Which solvable potential comes closest to the Cornell potential for charmonium?

In the continuum in three dimensions, H = −0.625∇² + V(r), in GeV and GeV⁻¹, for two quarks of mass 1.6, with V(r) = −0.6/r + 0.2r. With n radial nodes, bound the levels (n = 0, ℓ = 1), (n = 0, ℓ = 2), (n = 1, ℓ = 1) and (n = 2, ℓ = 0) by pointwise comparison with solvable potentials. Errors, in brackets, are relative to the kinetic energy.

Bounds are rounded outwards (lower ones down, upper ones up). Errors and the gap come from the printed numbers.

Let U be V plus the centrifugal term. If U − W ≥ c everywhere, min–max puts each level above c plus W's level, and U − W ≤ c puts it below. Each c is proved in interval arithmetic, for rounded parameters. Only some of the forms tried are listed. On each side the last is the best, leaving aside any that barely improves on a simpler one. Errors are measured from the middle of the node count's interval.

For n = 0, ℓ = 1, U = −0.6/r + 0.2r + 1.25/r², and a validated node count gives 0.7588 < E < 0.7589, with a kinetic energy near 0.412.
- The Coulomb form, W = 0.625[s(s − 1)/r² − b/r], has the level 0.625[−b²/(2n + 2s)²]. With s = 2 and b = 3.1: W = 1.25/r² − 1.9375/r and U − W ≥ 1.0344, tightest at r ≈ 2.6. Adding 0.625[−(3.1/4)²] ≈ −0.3754 gives E ≥ 0.659 (24%).
- The Pöschl–Teller form, W = 0.625[α²s(s − 1)/sinh²(αr) − α²b(b + 1) sech²(αr)], has the level 0.625[−α²(b − s − 2n)²] if b > s + 2n. With α = 0.22, s = 1.69 and b = 6.28: W = 0.035274525/sinh²(0.22r) − 1.3829816 sech²(0.22r) and U − W ≥ 1.3848, tightest at r ≈ 1.6 and 3.8. Adding 0.625[−(0.22·4.59)²] ≈ −0.6373 gives E ≥ 0.747 (2.9%).
- From below, the search found no gain from moving s away from 2 in the Coulomb form.
- The oscillator form, W = 0.625[s(s − 1)/r² + b²r²], has the level 0.625[b(4n + 2s + 1)]. With s = 2 and b = 0.261: W = 1.25/r² + 0.042575625r² and U − W ≤ 0.0174, tightest at r ≈ 3.1. Adding 0.625[0.261·5] ≈ 0.81563 gives E ≤ 0.834 (18%).
- The trigonometric Rosen–Morse form, W = 0.625[s(s − 1)α²/sin²(αr) − bα cot(αr)], has the level 0.625[−b²/(2n + 2s)² + α²(n + s)²] inside a wall at π/α. With α = 0.35, s = 2.36 and b = 2.93: W = 0.245735/sin²(0.35r) − 0.6409375 cot(0.35r) and U − W ≤ 0.5857, tightest at r ≈ 1.6 and 3.9. Adding 0.625[0.826² − (2.93/4.72)²] ≈ 0.1856 gives E ≤ 0.772 (3.2%).
- From above, the search found no gain from moving s away from 2 in the oscillator form.
The gap is 6.1%. This is how far the two best curves lie from U:
r | 1.1 | 1.8 | 2.8 | 4 | 5.4
probability inside r | 2% | 14% | 49% | 84% | 98%
Pöschl–Teller, below | 0.0371 | 0.0010 | 0.0055 | 0.0007 | 0.0414
trigonometric Rosen–Morse, above | 0.0387 | 0.0022 | 0.0069 | 0.0001 | 0.0584

For n = 0, ℓ = 2, U = −0.6/r + 0.2r + 3.75/r², and a validated node count gives 1.07727 < E < 1.07728, with a kinetic energy near 0.473.
- Coulomb, with s = 3 and b = 5.01: W = 3.75/r² − 3.13125/r and U − W ≥ 1.423, tightest at r ≈ 3.6. Adding 0.625[−(5.01/6)²] ≈ −0.4358 gives E ≥ 0.987 (19%).
- Pöschl–Teller, with α = 0.16, s = 2.7 and b = 9.9: W = 0.07344/sinh²(0.16r) − 1.72656 sech²(0.16r) and U − W ≥ 1.9016, tightest at r ≈ 2.4 and 4.7. Adding 0.625[−(0.16·7.2)²] ≈ −0.82944 gives E ≥ 1.0721 (1.1%).
- Oscillator, with s = 3 and b = 0.218: W = 3.75/r² + 0.0297025r² and U − W ≤ 0.1748, tightest at r ≈ 4.0. Adding 0.625[0.218·7] ≈ 0.9538 gives E ≤ 1.129 (11%).
- Trigonometric Rosen–Morse, with α = 0.26, s = 3.66 and b = 5.04: W = 0.4113291/sin²(0.26r) − 0.819 cot(0.26r) and U − W ≤ 0.81441, tightest at r ≈ 2.6 and 4.9. Adding 0.625[0.9516² − (5.04/7.32)²] ≈ 0.26967 gives E ≤ 1.0841 (1.4%).

For n = 1, ℓ = 1, U = −0.6/r + 0.2r + 1.25/r², and a validated node count gives 1.2528 < E < 1.2529, with a kinetic energy near 0.539.
- Coulomb, with s = 2 and b = 5.04: W = 1.25/r² − 3.15/r and U − W ≥ 1.4282, tightest at r ≈ 3.6. Adding 0.625[−(5.04/6)²] ≈ −0.4410 gives E ≥ 0.987 (49%).
- Pöschl–Teller, with α = 0.16, s = 1.66 and b = 10.5: W = 0.0175296/sinh²(0.16r) − 1.932 sech²(0.16r) and U − W ≥ 1.9816, tightest at r ≈ 1.5 and 5.8. Adding 0.625[−(0.16·6.84)²] ≈ −0.7486 gives E ≥ 1.233 (3.7%).
- Oscillator, with s = 2 and b = 0.193: W = 1.25/r² + 0.023280625r² and U − W ≤ 0.2987, tightest at r ≈ 4.8. Adding 0.625[0.193·9] ≈ 1.0856 gives E ≤ 1.385 (25%).
- Trigonometric Rosen–Morse, with α = 0.28, s = 2.58 and b = 4.08: W = 0.1997436/sin²(0.28r) − 0.714 cot(0.28r) and U − W ≤ 0.8555, tightest at r ≈ 1.6 and 5.7. Adding 0.625[1.0024² − (4.08/7.16)²] ≈ 0.4251 gives E ≤ 1.281 (5.2%).

For n = 2, ℓ = 0, U = −0.6/r + 0.2r, and a validated node count gives 1.4117 < E < 1.4118, with a kinetic energy near 0.611.
- Coulomb, with s = 1 and b = 5.07: W = −3.16875/r and U − W ≥ 1.4335, tightest at r ≈ 3.6. Adding 0.625[−(5.07/6)²] ≈ −0.4463 gives E ≥ 0.987 (70%).
- Pöschl–Teller, with α = 0.22, s = 0.67 and b = 8.13: W = −0.006688275/sinh²(0.22r) − 2.245363725 sech²(0.22r) and U − W ≥ 1.6602, tightest at r ≈ 0.45 and 6.0. Adding 0.625[−(0.22·3.46)²] ≈ −0.3621 gives E ≥ 1.298 (19%).
- Oscillator, with s = 1 and b = 0.178: W = 0.0198025r² and U − W ≤ 0.392, tightest at r ≈ 5.5. Adding 0.625[0.178·11] ≈ 1.2238 gives E ≤ 1.616 (33%).
- Trigonometric Rosen–Morse, with α = 0.31, s = 1.47 and b = 2.84: W = 0.04149718125/sin²(0.31r) − 0.55025 cot(0.31r) and U − W ≤ 0.8956, tightest at r ≈ 0.80 and 6.4. Adding 0.625[1.0757² − (2.84/6.94)²] ≈ 0.6185 gives E ≤ 1.515 (17%).

By these comparisons, the step from (n = 0, ℓ = 2) up to (n = 1, ℓ = 1) is between 0.148 and 0.209, which proves their order.